Bounds on ground-state correlations in the Hubbard model of poly(1,3-cyclobutadienylene)

An infinite chain of C4H2 units is modelled by one π orbital on each of the sites A, B, C, D (carbon). Each cell's bonds, with the far end's cell offset in brackets, are of two types:
  α: A–B, A–D, B–C, C–D, with t = 2.4
  β: C–A(1), with t = 2.2
Coordination numbers are 3 for A and C, and 2 for B and D.

  H = −Σ_bonds t T_ij + Σ_sites (U/2) q_i²,

with T_ij = Σ_σ (c†_iσ c_jσ + h.c.) and q_i = n_i − 1. Here U = 8. Energies are in eV. There is n = 1 electron per site, and e is the ground-state energy per site. What can be proved about ⟨q(B0)²⟩ and ⟨T(A0,B0)⟩ and about other local means, in any ground state averaged over the translations and point symmetries of H? Sites are named by position, so B1 is site B of cell 1.

Bounds and proved ranges are rounded outwards (lower ends down, upper ends up). Percentages and ratios come from the printed numbers.

Averaging also over spin rotations and the particle–hole symmetry changes none of the means bounded here. The state's expectation values (moments) have the given density, and obey four more kinds of constraint. Minimizing and maximizing a mean over all symmetric moments that do so is a semidefinite program, whose dual certifies the range.

Positivity: ⟨O†O⟩ ≥ 0 for every O on one bond, and for all linear combinations of the following. Operators are taken from windows: those of radius 0 to 5, counted in bonds, around the site B0 hold 1, 3, 6, 10, 12 and 14 sites. The largest supplies c_i; b_i. That of radius 3 supplies S_i; {n_i, n_i²}; c_i c_i; c†_i c_j; c_i c_j; ñ_i c_j; S_i c_j; c†_i c_j c_j; S_i S_j. Here a pair i, j is a bond; ñ_i = n_i − 1; b_iσ = (2n_i,−σ − 1)c_iσ; S is the spin. Adjoints and all spin components are included. Positivity is also imposed for all O on the sites B0 C0 D0 A1. These involve 741 moments and give e ≥ −1.6633.

Energy: a ground state lies below every trial state. Uncorrelated sites, filled at random so as to minimize just the on-site terms, have energy 0. A Hartree–Fock state in a doubled cell (local spins up to 0.39, hardly any net spin) gives e ≤ −1.4397. Matrix-product states of bond dimension 16, 40 and 100 give e ≤ −1.5760, −1.5840 and −1.5859. So the moments' energy is held below −1.5859.

Stationarity: ⟨[H, O]⟩ = 0 for every number-conserving O. A search among O of low degree gave 29 independent equations with no new moments, raising the bound to −1.6526. Examples follow. We write P_ij = c†_i↑ c†_i↓ c_j↓ c_j↑ + h.c., X_ij = Σ_σ (c†_iσ c_jσ + h.c.)(n_i,−σ − ½), Y_ij = Σ_σ (c†_iσ c_jσ + h.c.)(n_i,−σ − n_j,−σ)², S_ij = ½ c†_i σ c_j + h.c. (σ being the Pauli matrices) and R_kij = c†_k↑ c†_k↓ (c_i↓ c_j↑ + c_j↓ c_i↑) + h.c.
O = Σ_σ (n_i,−σ − ½) c†_iσ c_jσ − h.c., with i = B1, j = A1, gives after merging equivalent terms
  −2.4 + 4.8⟨q(B1)²⟩ − 2.4⟨q(A1) q(B1)⟩ + 9.6⟨S(A1)·S(B1)⟩ + 4.8⟨P(A1,B1)⟩ + 4⟨Y(A1,B1)⟩ + 2.4⟨X(B1,D1)⟩ + 2.2⟨X(B1,C0)⟩ − 1.2⟨q(B1) T(A1,C1)⟩ + 4.8⟨S(B1)·S(A1,C1)⟩ + 2.4⟨R(B1,A1,C1)⟩ = 0.
From the best trial state's unrounded means these terms are about −2.4000, 0.8496, 0.1668, −2.6785, 0.3335, 2.8322, 0.3738, 0.0828, 0.1770, −0.0917 and 0.3540, with sum −0.0005. Without stationarity, the moments found at the lowest and highest ⟨q(B0)²⟩ make it −1.67 and 1.35.
O = Σ_σ (n_i,−σ − ½) c†_iσ c_jσ − h.c., with i = A1, j = B1, gives after merging equivalent terms
  −2.4 + 4.8⟨q(A1)²⟩ − 2.4⟨q(A1) q(B1)⟩ + 9.6⟨S(A1)·S(B1)⟩ + 4.8⟨P(A1,B1)⟩ + 4⟨Y(A1,B1)⟩ + 2.4⟨X(A1,C1)⟩ − 1.2⟨q(A1) T(B1,D1)⟩ + 4.8⟨S(A1)·S(B1,D1)⟩ + 2.4⟨R(A1,B1,D1)⟩ − 1.1⟨q(A1) T(C0,B1)⟩ + 4.4⟨S(A1)·S(C0,B1)⟩ + 2.2⟨R(A1,C0,B1)⟩ = 0.
From the best trial state's unrounded means these terms are about −2.40, 1.19, 0.17, −2.68, 0.33, 2.83, 0.20, 0.17, −0.01, 0.33, 0.16, −0.61 and 0.32, which cancel to two decimals. Without stationarity, the moments found at the lowest and highest ⟨q(B0)²⟩ make it −1.31 and 0.45.
O = Σ_σ (n_i,−σ − ½) c†_iσ c_jσ − h.c., with i = A1, j = C0, gives after merging equivalent terms
  −2.2 + 4.4⟨q(C0)²⟩ + 4.8⟨X(A1,B0)⟩ − 2.2⟨q(C0) q(A1)⟩ + 8.8⟨S(C0)·S(A1)⟩ + 4.4⟨P(C0,A1)⟩ + 4⟨Y(C0,A1)⟩ − 2.4⟨q(A1) T(C0,B1)⟩ + 9.6⟨S(A1)·S(C0,B1)⟩ + 4.8⟨R(A1,C0,B1)⟩ = 0.
From the best trial state's unrounded means these terms are about −2.200, 1.090, 0.170, 0.155, −1.830, 0.309, 2.591, 0.347, −1.326 and 0.694, which cancel to three decimals. Without stationarity, the moments found at the lowest and highest ⟨q(B0)²⟩ make it −0.14 and −0.10.

Stability: the state is a ground state of H − μN for some chemical potential μ, so ⟨O†[H − μN, O]⟩ ≥ 0. This is imposed for linear combinations of one-site operators from the window of radius 3. Particle–hole symmetry allows μ = 0, so they may add or remove particles. For Hermitian O it is the sum rule ⟨[O, [H, O]]⟩ ≥ 0:
  O = q(B0) gives 4.8⟨T(A0,B0)⟩ ≥ 0.

The table has the proved ranges as constraints are added, and then as some are weakened again.
constraints | ⟨q(B0)²⟩ | ⟨T(A0,B0)⟩ | seconds
single bonds and energy | 0.015 to 0.814 | 0.471 to 2.000 | 0.2
positivity and energy | 0.110 to 0.274 | 0.689 to 0.944 | 9
+ stationarity | 0.154 to 0.236 | 0.760 to 0.898 | 9
+ stability | 0.154 to 0.236 | 0.760 to 0.898 | 10
all four, with the mean-field ceiling −1.4397 | 0.127 to 0.302 | 0.643 to 0.928 | 9
no energy ceiling | 0.051 to 0.346 | 0.216 to 0.949 | 9
no energy ceiling and no stability | 0.000 to 1.000 | −0.971 to 0.971 | 8
For ⟨q(B0)²⟩, stationarity narrows the range by 50%. With no ceiling it is 3.6 times as wide, and there stability cuts 71% of the range. For ⟨T(A0,B0)⟩, stationarity narrows the range by 46%. With no ceiling it is 5.3 times as wide, and there stability cuts 62% of the range.

With all constraints, the proved ranges are these, beside uncertified values.
mean | bonds apart | proved range | best trial state | mean field
⟨q(B0)²⟩ | 0 | 0.154 to 0.236 | 0.177 | 0.198
⟨q(A0)²⟩ | 0 | 0.209 to 0.331 | 0.248 | 0.284
⟨T(A0,B0)⟩ | 1 | 0.760 to 0.898 | 0.822 | 0.811
⟨T(C0,A1)⟩ | 1 | 0.584 to 1.159 | 0.840 | 0.832
⟨S(C0)·S(A1)⟩ | 1 | −0.367 to −0.037 | −0.208 | −0.173
⟨S(A0)·S(B0)⟩ | 1 | −0.361 to −0.109 | −0.279 | −0.189
⟨S(B0)·S(D0)⟩ | 2 | −0.124 to 0.179 | 0.167 | 0.157
⟨S(B0)·S(A1)⟩ | 2 | −0.202 to 0.175 | 0.102 | 0.128
⟨S(A0)·S(C0)⟩ | 2 | −0.225 to 0.246 | 0.103 | 0.112
⟨q(C0) q(A1)⟩ | 1 | −0.136 to −0.028 | −0.070 | −0.087
⟨q(A0) q(B0)⟩ | 1 | −0.095 to −0.046 | −0.069 | −0.082
⟨q(B0) q(A1)⟩ | 2 | −0.048 to 0.035 | −0.005 | −0.003
⟨q(A0) q(C0)⟩ | 2 | −0.100 to 0.068 | −0.011 | −0.015
⟨q(B0) q(D0)⟩ | 2 | −0.070 to 0.022 | −0.021 | −0.025
⟨P(C0,A1)⟩ | 1 | 0.031 to 0.127 | 0.070 | 0.087
⟨P(A0,B0)⟩ | 1 | 0.049 to 0.091 | 0.069 | 0.082

The sign of the spin correlation is antiferromagnetic for ⟨S(C0)·S(A1)⟩ and ⟨S(A0)·S(B0)⟩, and left open for ⟨S(B0)·S(D0)⟩, ⟨S(B0)·S(A1)⟩ and ⟨S(A0)·S(C0)⟩. The ranges exclude none of the mean-field values. The energy itself is known to 4.2% of the 1.5859 gained over the uncorrelated sites: −1.6526 ≤ e ≤ −1.5859 eV.